Bounds on the spin states of a linear bridge between two t₂g² ions

The cluster has eight orbitals and eight electrons, with model parameters in eV:
- ions A and B: orbitals xz, yz and xy at ε = −0.4, with yz raised by 0.5; U = 4, J = 0.6
- ligand L: orbitals x and y at ε = 0; no interaction
Each atom has Σ εᵢnᵢ + U Σ nᵢ↑nᵢ↓, plus Kanamori's (U − 5J/2)nᵢnⱼ − 2J Sᵢ·Sⱼ + J(c†ᵢ↑c†ᵢ↓cⱼ↓cⱼ↑ + h.c.) for each pair of its orbitals. The hopping −t Σσ (c†ᵢσ cⱼσ + h.c.) has t = 0.9 for A(xz)–L(x), A(yz)–L(y), B(xz)–L(x) and B(yz)–L(y).

E(S) is this finite model's lowest energy with total spin S, measured from 2.8 eV, the rounded minimum without hopping. Which spin is lowest, and how much of the Hilbert space does a proof need?

Bounds are rounded outwards (lower ones down, upper ones up, after a tiny safety margin that can shift even round values). Unless stated otherwise, differences and percentages come from the printed numbers.

Write n(s) for an atom with n electrons and spin s. The atomic multiplets used below are
- A and B: 1(1/2) at −0.4; 2(1) at 1.4 and 1.9; 2(0) at 2.6; 3(3/2) at 5.9; 3(1/2) at 7.519, 7.7 and 9.081; 4(1) at 15.1
- L: 0 for any filling

Sort the states of spin S into classes by the multiplet on each atom, merging classes that differ by a symmetry of the bond pattern. If a state's parts have lengths xₖ, then ⟨H⟩ ≥ Σ fₖxₖ² − 2Σ τₖₗxₖxₗ, where fₖ is class k's atomic energy and τₖₗ, for l < k, is the norm of the hopping between two classes. So this comparison matrix's lowest eigenvalue bounds E(S) from below. H also conserves the parity of the electron count in each of {A(xz), L(x), B(xz)}, {A(yz), L(y), B(yz)}, A(xy) and B(xy), so each parity sector can have its own matrix, and E(S) is at least the least of their bounds. Numerically a lowest state lies in (even, even, odd, odd) for S = 0, 1 and 2. There the matrix has 74 classes for S = 0, 87 classes for S = 1 and 46 classes for S = 2, of which the table lists the main ones.

class | A L B | f | τ to earlier rows, S = 0 | τ to earlier rows, S = 1 | τ to earlier rows, S = 2 | x² at the bound, S = 0 | true weight
1 | 2(1) 4(0) 2(1) | 0 | – | – | – | 0.843 | 0.856
2 | 2(1) 4(0) 2(1) | 1 | – | – | – | 0.002 | 0.00001
3 | 2(1) 4(0) 2(0) | 1.2 | no such state | – | no such state | – | –
4 | 3(1/2) 4(0) 1(1/2) | 4.319 | – | – | no such state | 0.002 | 0.002
5 | 3(3/2) 3(1/2) 2(1) | 4.5 | 1.47 to 1 | 1.47 to 1 | 1.47 to 1 | 0.079 | 0.078
6 | 3(3/2) 3(1/2) 2(1) | 5 | 1.47 to 2 | 1.47 to 2 | 1.47 to 2 | 0.0007 | <10⁻⁵
7 | 3(3/2) 3(1/2) 2(0) | 5.7 | no such state | 1.04 to 3 | – | – | –
8 | 3(1/2) 3(1/2) 2(1) | 6.119 | 1.15 to 1, 1.10 to 4 | 1.15 to 1, 0.815 to 3, 1.10 to 4 | 1.15 to 1 | 0.033 | 0.032
9 | 3(1/2) 3(1/2) 2(1) | 6.3 | 1.04 to 1 | 1.04 to 1, 1.27 to 3 | 1.04 to 1 | 0.023 | 0.021
10 | 3(1/2) 3(1/2) 2(1) | 7.681 | 0.540 to 1 | 0.540 to 1, 0.382 to 3 | 0.540 to 1 | 0.005 | 0.004
11 | 3(3/2) 2(0) 3(3/2) | 9 | 1.27 to 5, 1.27 to 6 | 1.27 to 5, 1.27 to 6 | 1.27 to 5, 1.27 to 6 | 0.002 | 0.001
12 | 3(3/2) 2(1) 3(1/2) | 10.619 | 0.815 to 5, 0.382 to 6, 1.04 to 8 | 0.815 to 5, 0.382 to 6, 0.706 to 7, 1.04 to 8 | 0.815 to 5, 0.382 to 6, 0.706 to 7, 0.822 to 8 | 0.002 | 0.002
13 | 3(3/2) 2(0) 3(1/2) | 10.8 | no such state | 0.900 to 5, 0.900 to 6, 0.900 to 7, 0.900 to 9 | 0.900 to 5, 0.900 to 6, 0.900 to 7, 0.900 to 9 | – | –
14 | 4(1) 2(1) 2(1) | 13.7 | 0.520 to 5, 0.815 to 8, 0.735 to 9, 0.382 to 10 | 0.900 to 5, 0.998 to 8, 0.900 to 9, 0.468 to 10 | 0.900 to 5, 0.815 to 8, 0.735 to 9, 0.382 to 10 | 0.001 | 0.0007
the rest | … | … | … | … | … | 0.007 | 0.003

With their entries unrounded, the whole matrices' lowest eigenvalues are at least −0.8922, −1.0889 and −0.9048. Next, keep all states below a cut in f. Alone they give an upper bound. Keeping their coupling to the rest, whose own block is replaced by floors from its comparison matrix, gives a lower bound. For S = 0 the cuts keep 5, 25, 98, 385 and 933 of 1764 states. The last row is a verified diagonalization, and the others took 77 s in all.

method | E(0) | E(1) | E(2)
classes by charge alone | ≥ −1.4809 | ≥ −1.4064 | ≥ −1.2270
classes by multiplet | ≥ −1.5068 | ≥ −2.4725 | ≥ −1.7288
classes by multiplet and parity | ≥ −0.8922 | ≥ −1.0889 | ≥ −0.9048
cut at 1 eV | [−0.893, 0.001] | [−1.089, 0.001] | [−0.905, 0.001]
cut at 3 eV | [−0.893, 0.001] | [−1.089, 0.001] | [−0.905, 0.001]
cut at 6 eV | [−0.893, −0.437] | [−1.038, −0.437] | [−0.905, −0.437]
cut at 10 eV | [−0.8812, −0.8062] | [−0.8828, −0.8020] | [−0.8642, −0.7934]
cut at 16 eV | [−0.8676, −0.8647] | [−0.8616, −0.8592] | [−0.8494, −0.8479]
all states | [−0.86691, −0.86690] | [−0.86108, −0.86107] | [−0.84911, −0.84910]

For S = 0 the multiplet bound in the sector shown misses the last row's upper end by 0.0253 eV, or 2.9% of |E(0)|, which measures the gain from hopping. Making the true state's couplings between classes all negative accounts for 19% of the unrounded slack; that part is interference around loops of classes. Finer classes needn't help: for S = 0, 1 and 2, splitting the charge classes by multiplet lowers the bound. The ground state is a singlet, as the same diagonalization puts the spins not shown at or above 3.947 eV, and the triplet is 5.82 to 5.84 meV higher. Given its upper bound, the rows down to the cut at 16 eV already exclude the other spins shown. Comparing the bounds by multiplet and parity with each other would wrongly favour S = 1. Successive intervals from S = 0 are in the ratio 1 : 2.05, where a Heisenberg coupling gives 1 : 2 and pure double exchange gives equal ones.

With every hopping scaled, the bound by multiplet and parity and a Lanczos vector give these brackets.

factor | E(0) | E(1) | E(2) | width/|E(0)|
0.25 | [−0.05656, −0.05647] | [−0.05732, −0.05644] | [−0.05662, −0.05639] | 0.16%
0.5 | [−0.2252, −0.2238] | [−0.238, −0.223] | [−0.2261, −0.2226] | 0.63%
1.5 | [−2.038, −1.870] | [−3.119, −1.845] | [−2.382, −1.790] | 9.0%
2 | [−3.813, −3.179] | [−6.067, −3.122] | [−4.690, −3.221] | 20%